Slicing a valley into transverse oscillators

(a) A particle in two dimensions has H = −∇² + V with V = x⁴ − 4x² + (x² + 4)²y² (ħ²/2m = 1). E₀ is its lowest energy. Bound E₀ from below by solving for y at fixed x, and from above by a trial state.
(b) As in (a), with V = x⁴ − 4x² + (2x² + 4)²y².
(c) As in (a), with V = x⁴ − 4x² + (4x² + 4)²y².

Bounds are rounded outwards (lower ones down, upper ones up). Gaps and percentages come from the rounded numbers as printed.

(a) At fixed x the y oscillator has energy at least x² + 4. So E₀ is at least the lowest level of a particle on the line, for which now V = x⁴ − 3x² + 4. Its ground state is even, so work on x > 0. For real W(x), integrating ‖ψ′ + Wψ‖² by parts gives H = A†A + U, with A = d/dx + W and U = V + W′ − W² (W(0) = 0 leaves no boundary term). As A†A ≥ 0, E₀ ≥ inf U, and a number lies under U if the difference can be written with no negative term.

With W = ax², U = (1 − a²)x⁴ − 3x² + 2ax + 4, and inf U is largest near a = 0.460. For W = x²/2,
  W′ = x and W² = x⁴/4
  U = 3x⁴/4 − 3x² + x + 4
  U − 7/3 = 3x⁴/4 − 3x² + x + 5/3 = x(x − 4/3)²(3x/4 + 2) + (x − 23/18)² + 11/324 ≥ 0
so E₀ ≥ 7/3 > 2.33.

With W = bx² + ax, U = (1 − b²)x⁴ − 2abx³ − (a² + 3)x² + 2bx + a + 4, and inf U is largest near a = −0.794 and b = 1.00. For W = x² − 3x/4,
  W′ = 2x − 3/4 and W² = x⁴ − 3x³/2 + 9x²/16
  U = 3x³/2 − 57x²/16 + 2x + 13/4
  U − 37/12 = 3x³/2 − 57x²/16 + 2x + 1/6 = (3/2)x(x − 5/4)² + (3/16)(x − 11/12)² + 7/768 ≥ 0
so E₀ ≥ 37/12 > 3.08.

Upper bound, in the plane. Under ψ², let x and y be independent Gaussians with variances α and β, and means 0. The Gaussian has ⟨H⟩ = 1/(4α) + 1/(4β) + 3α² − 4α + β(3α² + 8α + 16), and α = 7/12 and β = 1/8 give E₀ ≤ 3/7 + 2 − 21/16 + 347/128 = 3429/896 < 3.83.

So 3.08 ≤ E₀ ≤ 3.83, a gap of 10% of the zero-point energy (7.42). Numerically (uncertified) E₀ ≈ 3.419. On the same scale the lower bounds 2.33 and 3.08 miss it by 15% and 4.6%, and the upper by 5.5%. The problem on the line has its level near 3.407, so slicing causes 3.5% of the best lower bound's miss.

(b) At fixed x the y oscillator has energy at least 2x² + 4. So E₀ is at least the lowest level of a particle on the line, for which now V = x⁴ − 2x² + 4.

With W = ax², U = (1 − a²)x⁴ − 2x² + 2ax + 4, and inf U is largest near a = 0.677. For W = 2x²/3,
  W′ = 4x/3 and W² = 4x⁴/9
  U = 5x⁴/9 − 2x² + 4x/3 + 4
  U − 96/25 = 5x⁴/9 − 2x² + 4x/3 + 4/25 = x(x − 9/8)²(5x/9 + 5/4) + (7/64)(x − 6/5)² + 53x/3840 + 1/400 ≥ 0
so E₀ ≥ 96/25 = 3.84.

Upper bound, in the plane. The Gaussian has ⟨H⟩ = 1/(4α) + 1/(4β) + 3α² − 4α + β(12α² + 16α + 16), and α = 2/5 and β = 1/10 give E₀ ≤ 5/8 + 5/2 − 28/25 + 304/125 = 4437/1000 < 4.44.

So 3.84 ≤ E₀ ≤ 4.44, a gap of 7.4% of the zero-point energy (8.16). Numerically (uncertified) E₀ ≈ 4.164. On the same scale the lower bound misses it by 4.0%, and the upper by 3.4%. The problem on the line has its level near 4.138, so slicing causes 8.0% of the best lower bound's miss.

(c) At fixed x the y oscillator has energy at least 4x² + 4. So E₀ is at least the lowest level of a particle on the line, for which now V = x⁴ + 4.

With W = ax, U = x⁴ − a²x² + a + 4, and inf U is largest near a = 1.00. For W = x,
  W′ = 1 and W² = x²
  U = x⁴ − x² + 5
  U − 19/4 = x⁴ − x² + 1/4 = (x² − 1/2)² ≥ 0
so E₀ ≥ 19/4 = 4.75.

With W = bx² + ax, U = (1 − b²)x⁴ − 2abx³ − a²x² + 2bx + a + 4, and inf U is largest near a = 0.945 and b = 0.353. For W = 3x²/8 + 15x/16,
  W′ = 3x/4 + 15/16 and W² = 9x⁴/64 + 45x³/64 + 225x²/256
  U = 55x⁴/64 − 45x³/64 − 225x²/256 + 3x/4 + 79/16
  U − 79/16 = 55x⁴/64 − 45x³/64 − 225x²/256 + 3x/4 = (55/64)x²(x − 1)² + (65/64)x(x − 89/104)² + 331x/53248 ≥ 0
so E₀ ≥ 79/16 > 4.93.

Upper bound, in the plane. The Gaussian has ⟨H⟩ = 1/(4α) + 1/(4β) + 3α² − 4α + β(48α² + 32α + 16), and α = 1/3 and β = 1/12 give E₀ ≤ 3/4 + 3 − 1 + 8/3 = 65/12 < 5.42.

So 4.93 ≤ E₀ ≤ 5.42, a gap of 5.4% of the zero-point energy (9.11). Numerically (uncertified) E₀ ≈ 5.111. On the same scale the lower bounds 4.75 and 4.93 miss it by 4.0% and 2.0%, and the upper by 3.4%. The problem on the line has its level near 5.060, so slicing causes 28% of the best lower bound's miss.